A ground-state bootstrap for the XZ chain in a field

Each site n ∈ ℤ has a spin ½, with Pauli matrices Xₙ, Yₙ, Zₙ, and

H = Σₙ [−XₙXₙ₊₁ − 0.75 ZₙZₙ₊₁ − Zₙ].

Without a trial state, bound ⟨XₙXₙ₊₁⟩ and the energy per site, e, in every translation-invariant ground state.

Bounds are rounded outwards (lower ones down, upper ones up). Widths and percentages come from the printed bounds.

A ground state is stationary and no local operator A can lower its energy, so ⟨[H, A]⟩ = 0 and ⟨A†[H, A]⟩ ≥ 0. Here

[H, Xₙ] = 2i(−Yₙ − 0.75Zₙ₋₁Yₙ − 0.75YₙZₙ₊₁),
[H, Yₙ] = 2i(Xₙ − Xₙ₋₁Zₙ + 0.75Zₙ₋₁Xₙ + 0.75XₙZₙ₊₁ − ZₙXₙ₊₁),
[H, Zₙ] = 2i(Xₙ₋₁Yₙ + YₙXₙ₊₁).

A semidefinite program over locally translation-invariant density matrices on three spins gives only ⟨XₙXₙ₊₁⟩ ≥ −1. Each line adds one equation, or the real part of one inequality, rescaled and with its strings translated to the origin. It was picked for its gain and brevity, from up to 12 violated ones tried at that step. Its value at the previous optimum and the program's new bound follow.
- A = 2Z₁ − iY₁X₂: ⟨4Z₁ + 20X₁X₂ + 3Z₁Z₂ − 8X₁X₃⟩ ≥ 8 (was −28.00), and now ⟨XₙXₙ₊₁⟩ ≥ −0.094.
- A = X₁X₂ + iX₁Y₂ − Z₁Z₂: ⟨6Z₁ + 20X₁X₂ − 4Y₁Y₂ + 4Z₁Z₂ + 4X₁Z₂X₃ − 3Y₁Y₂Z₃ + 3Z₁X₂X₃ − 6Z₁Z₂Z₃⟩ ≥ 8 (was −2.94), and now ⟨XₙXₙ₊₁⟩ ≥ 0.057.
- A = 2X₁ + iY₁ + iY₁Z₂: ⟨5Z₁ − 8X₁X₂ − 22Z₁Z₂ + 6Z₁Z₃ − 4X₁X₂Z₃ − 3Z₁Z₂Z₃⟩ ≤ −14 (was 0.61), and now ⟨XₙXₙ₊₁⟩ ≥ 0.091.
- A = Z₂ − 2iY₁X₂ + 2Y₁Y₂: ⟨24Z₁ + 40X₁X₂ − 4Y₁Y₂ − 16X₁X₂Z₃ − 4X₁Z₂X₃ − 3Y₁Y₂Z₃ + 3Z₁X₂X₃ − 12Z₁Z₂Z₃⟩ ≥ 16 (was 6.22), and now ⟨XₙXₙ₊₁⟩ ≥ 0.107.

Starting afresh from ⟨XₙXₙ₊₁⟩ ≤ 1:
- A = 2X₂ + iY₂ + iY₁Z₂: ⟨4Z₁ + 4Y₁Y₂ − 36Z₁Z₂ − 4X₁Z₂X₃ + 3Y₁Y₂Z₃ + 3Z₁X₂X₃⟩ ≤ −16 (was 0.00), and now ⟨XₙXₙ₊₁⟩ ≤ 0.920.
- A = Y₁X₂: ⟨4Z₁ − 4X₁X₂ + 4Y₁Y₂ + 4X₁Z₂X₃ + 3Y₁Y₂Z₃ − 3Z₁X₂X₃⟩ = 0 (was −5.55), and now ⟨XₙXₙ₊₁⟩ ≤ 0.627.
- A = 2X₂ + iY₂ + iZ₁Y₂: ⟨5Z₁ − 8X₁X₂ − 22Z₁Z₂ + 6Z₁Z₃ − 4Z₁X₂X₃ − 3Z₁Z₂Z₃⟩ ≤ −14 (was −11.17), and now ⟨XₙXₙ₊₁⟩ ≤ 0.527.
- A = 2X₁X₂ + iX₁Y₂ + iY₁X₂: ⟨10Z₁ + 4X₁X₂ − 2Y₁Y₂ + Z₁Z₂ + 3Z₁Z₃ − 6Z₁Z₂Z₃⟩ ≥ 8 (was 6.65), and now ⟨XₙXₙ₊₁⟩ ≤ 0.522.

Starting afresh from e ≤ 1.361:
- A = Z₂ − 2iX₁Y₂ + Y₁Y₂: ⟨32Z₁ + 52X₁X₂ − 4Y₁Y₂ + 14Z₁Z₂ − 16X₁X₃ − 4X₁Z₂X₃ − 3Y₁Y₂Z₃ − 13Z₁X₂X₃ − 12Z₁Z₂Z₃⟩ ≥ 32 (was −83.08), and now e ≤ −0.027.
- A = X₁ + iY₁ + X₁Z₂: ⟨Z₁ − 8X₁X₂ − 4Y₁Y₂ − 13Z₁Z₂ + 3Z₁Z₃ − 3Z₁Z₂Z₃⟩ ≤ −7 (was 3.62), and now e ≤ −0.440.
- A = Z₁ − 2X₁X₂ − 2iY₁X₂: ⟨24Z₁ + 24X₁X₂ − 4Y₁Y₂ + 8Z₁Z₂ − 8X₁X₃ + 4X₁Z₂X₃ − 3Y₁Y₂Z₃ + 3Z₁X₂X₃ − 12Z₁Z₂Z₃⟩ ≥ 24 (was 13.96), and now e ≤ −1.002.

The state may be averaged over complex conjugation and over the Pauli strings that commute with H, which settles many equations. With the remaining ones that fit the window (for single strings A within it), and the inequalities of all A on k adjacent spins, the bounds are as follows. Widths are those of e, relative to the estimate |e| ≈ 1.89395 from the trial state below.

spins | k | equations | ⟨XₙXₙ₊₁⟩ | e | width / |e| | time
3 | 2 | 2 | 0.171 to 0.476 | −1.931 to −1.707 | 12% | 0.09 s
4 | 3 | 10 | 0.248 to 0.335 | −1.907 to −1.882 | 1.3% | 0.3 s
5 | 3 | 44 | 0.272 to 0.309 | −1.8979 to −1.8901 | 0.41% | 0.7 s
6 | 3 | 184 | 0.282 to 0.2986 | −1.8954 to −1.8924 | 0.16% | 9 s

A matrix-product state of bond dimension 16 has ⟨XₙXₙ₊₁⟩ = 0.2903 and proves e ≤ −1.89395. On six spins:

conditions | ⟨XₙXₙ₊₁⟩
equations only | −0.863 to 0.693
equations, k = 1 | 0.077 to 0.472
equations, k = 2 | 0.270 to 0.355
equations, k = 3 | 0.282 to 0.2986
e ≤ −1.89395 only | 0.267 to 0.330
equations, k = 3, e ≤ −1.89395 | 0.2898 to 0.2986

The interval from commutators, of width 0.0166, is 3.8 times narrower than the one from the trial energy, of width 0.063. On six spins positivity alone gives e ≥ −1.8954, and commutators add nothing to these digits. Without a trial state, the best bounds are 0.282 ≤ ⟨XₙXₙ₊₁⟩ ≤ 0.2986 and −1.8954 ≤ e ≤ −1.8924. They come from the first table's row for six spins. The programs' certificates are not printed.